Replacing the long-range repulsion in a C₁₂H₁₂ non-Kekulé diradical with one hexagon by a short-range lower bound

The molecule is C₁₂H₁₂, with the SMILES [CH2]C([CH2])=Cc1ccccc1C=C. Its 12 carbons, numbered in that order, have one π orbital each, and the 12 bonds are 1–2–3, 4–5–…–12, 2–4 and 5–10. The Hamiltonian is H = −t Σ hᵢⱼ + U Σ nᵢ↑nᵢ↓ + Σ Vᵢⱼ(nᵢ − 1)(nⱼ − 1), where hᵢⱼ = Σσ (c†ᵢσ cⱼσ + h.c.) hops along a bond. Here t = 2.4 eV and U = 8 eV. The geometry is idealized as flat, with bonds of 1.4 Å, regular rings, radial bonds from the rings and 120° angles in the chains; 1–2–4–5, 2–4–5–10 and 5–10–11–12 are trans. The last sum has each pair of atoms once. At r Å apart, Vᵢⱼ is the screened form U/(2√(1 + 0.6117r²)) rounded to 0.01 eV, which at the shortest distances gives 2.70 eV at 1.40 Å, 1.87 eV at 2.42 Å and 1.66 eV at 2.80 Å.

E₀ is the lowest energy of this finite Pariser–Parr–Pople model with 12 π electrons. How much of the repulsion can a short-range model keep, while staying below it as an operator?

Bounds are rounded outwards (lower ones down, upper ones up), and the uniform repulsion W is rounded down. Errors come from the printed numbers.

Up to one-body terms the repulsion is ½Σᵢⱼ Vᵢⱼnᵢnⱼ, with Vᵢᵢ = U. Some of its rows are:
atom 1: 8.00, 2.70, 1.87, 1.87, 1.31, 1.16, 0.89, 0.78, 0.82, 1.02, 0.98, 0.78
atom 2: 2.70, 8.00, 2.70, 2.70, 1.87, 1.66, 1.16, 0.98, 1.02, 1.31, 1.16, 0.89
atom 3: 1.87, 2.70, 8.00, 1.87, 1.66, 1.87, 1.31, 1.02, 0.98, 1.16, 0.98, 0.78
atom 4: 1.87, 2.70, 1.87, 8.00, 2.70, 1.87, 1.31, 1.16, 1.31, 1.87, 1.66, 1.16
atom 5: 1.31, 1.87, 1.66, 2.70, 8.00, 2.70, 1.87, 1.66, 1.87, 2.70, 1.87, 1.31
atom 6: 1.16, 1.66, 1.87, 1.87, 2.70, 8.00, 2.70, 1.87, 1.66, 1.87, 1.31, 1.02

Put xᵢ = nᵢ − 1, so that Σxᵢ = 0; all eigenvalues below are on such neutral vectors. If V − W is positive semidefinite on them, dropping ½x·(V − W)x can only lower the energy. This is Onsager's argument, and it leaves the repulsion W and a one-body potential. The simpler model's ground state, tried in the full H, also gives an upper bound. A uniform on-site W can be as large as V's least eigenvalue, 4.588 eV, whose charge pattern is (0.04, −0.17, 0.03, 0.27, −0.51, 0.31, −0.24, 0.24, −0.31, 0.50, −0.26, 0.10). With W = 4.58 eV, the dropped term's mean in H's numerical ground state is spread over V's eigenvectors as follows.

eigenvalue v | ⟨x²⟩ along it | ½(v − 4.58)⟨x²⟩
4.588 | 0.6112 | 0.002
4.784 | 0.5068 | 0.052
4.881 | 0.5151 | 0.078
4.976 | 0.4684 | 0.093
5.309 | 0.4602 | 0.168
5.690 | 0.2943 | 0.163
6.030 | 0.2112 | 0.153
6.580 | 0.2067 | 0.207
7.302 | 0.2013 | 0.274
9.038 | 0.0949 | 0.212
10.886 | 0.0503 | 0.159

A small semidefinite program then chooses, for each of three ranges, a W that is positive semidefinite on neutral vectors and makes that mean nearly least, and V − W ⪰ 0 is checked exactly after rounding. The longest-ranged W is not shown. The table has each entry where some W isn't 0.

atom or pair | V | W on-site | W up to one bond
1 | 8.00 | 6.13 | 5.73
2 | 8.00 | 4.20 | 5.48
3 | 8.00 | 5.81 | 5.87
4 | 8.00 | 5.16 | 5.60
5 | 8.00 | 4.28 | 5.22
6 | 8.00 | 4.64 | 5.18
7 | 8.00 | 4.72 | 5.84
8 | 8.00 | 4.68 | 6.11
9 | 8.00 | 4.62 | 5.54
10 | 8.00 | 4.43 | 5.24
11 | 8.00 | 4.45 | 5.94
12 | 8.00 | 5.55 | 6.65
1–2 | 2.70 | 0 | 0.47
2–3 | 2.70 | 0 | 0.57
2–4 | 2.70 | 0 | 0.48
4–5 | 2.70 | 0 | 0.39
5–6 | 2.70 | 0 | 0.36
5–10 | 2.70 | 0 | 0.41
6–7 | 2.70 | 0 | 0.51
7–8 | 2.70 | 0 | 0.83
8–9 | 2.70 | 0 | 0.73
9–10 | 2.70 | 0 | 0.38
10–11 | 2.70 | 0 | 0.39
11–12 | 2.70 | 0 | 1.11

Each interacting model's energy is certified by Barta's inequality in Lieb's cone of spin-reflection-positive states, in about 13 s. The best determinant found, with Sᶻ = 1, gives −20.467 eV, which is 1.894 eV above the last row's upper bound. Errors are measured from that bound, as shares of this correlation energy.

W | largest eigenvalue of V − W | dropped term's mean in H's state | Σ⟨nᵢ↑nᵢ↓⟩ in the simpler model | E₀ ≥ | E₀ ≤ | lower bound's error
none (Hartree) | 10.89 | 9.850 | degenerate | −34.892 | – | 662%
uniform on-site | 6.31 | 1.561 | 1.97 | −24.038 | −22.232 | 89%
on-site | 5.92 | 1.233 | 1.92 | −23.681 | −22.265 | 70%
up to one bond | 4.24 | 0.543 | 1.86 | −22.925 | −22.340 | 30%
up to two bonds | 2.76 | 0.313 | 1.84 | −22.684 | −22.352 | 17%
all of V | 0.00 | 0.000 | 1.81 | −22.362 | −22.361 | –

Cutting V off in the fluctuations x, while keeping the one-body potential, isn't safe. Taking U alone or U and the bonds' Vᵢⱼ as W leaves least eigenvalues of −3.41 and −4.19 eV in V − W, and gives energies of about −18.281 and −22.148 eV, both above E₀.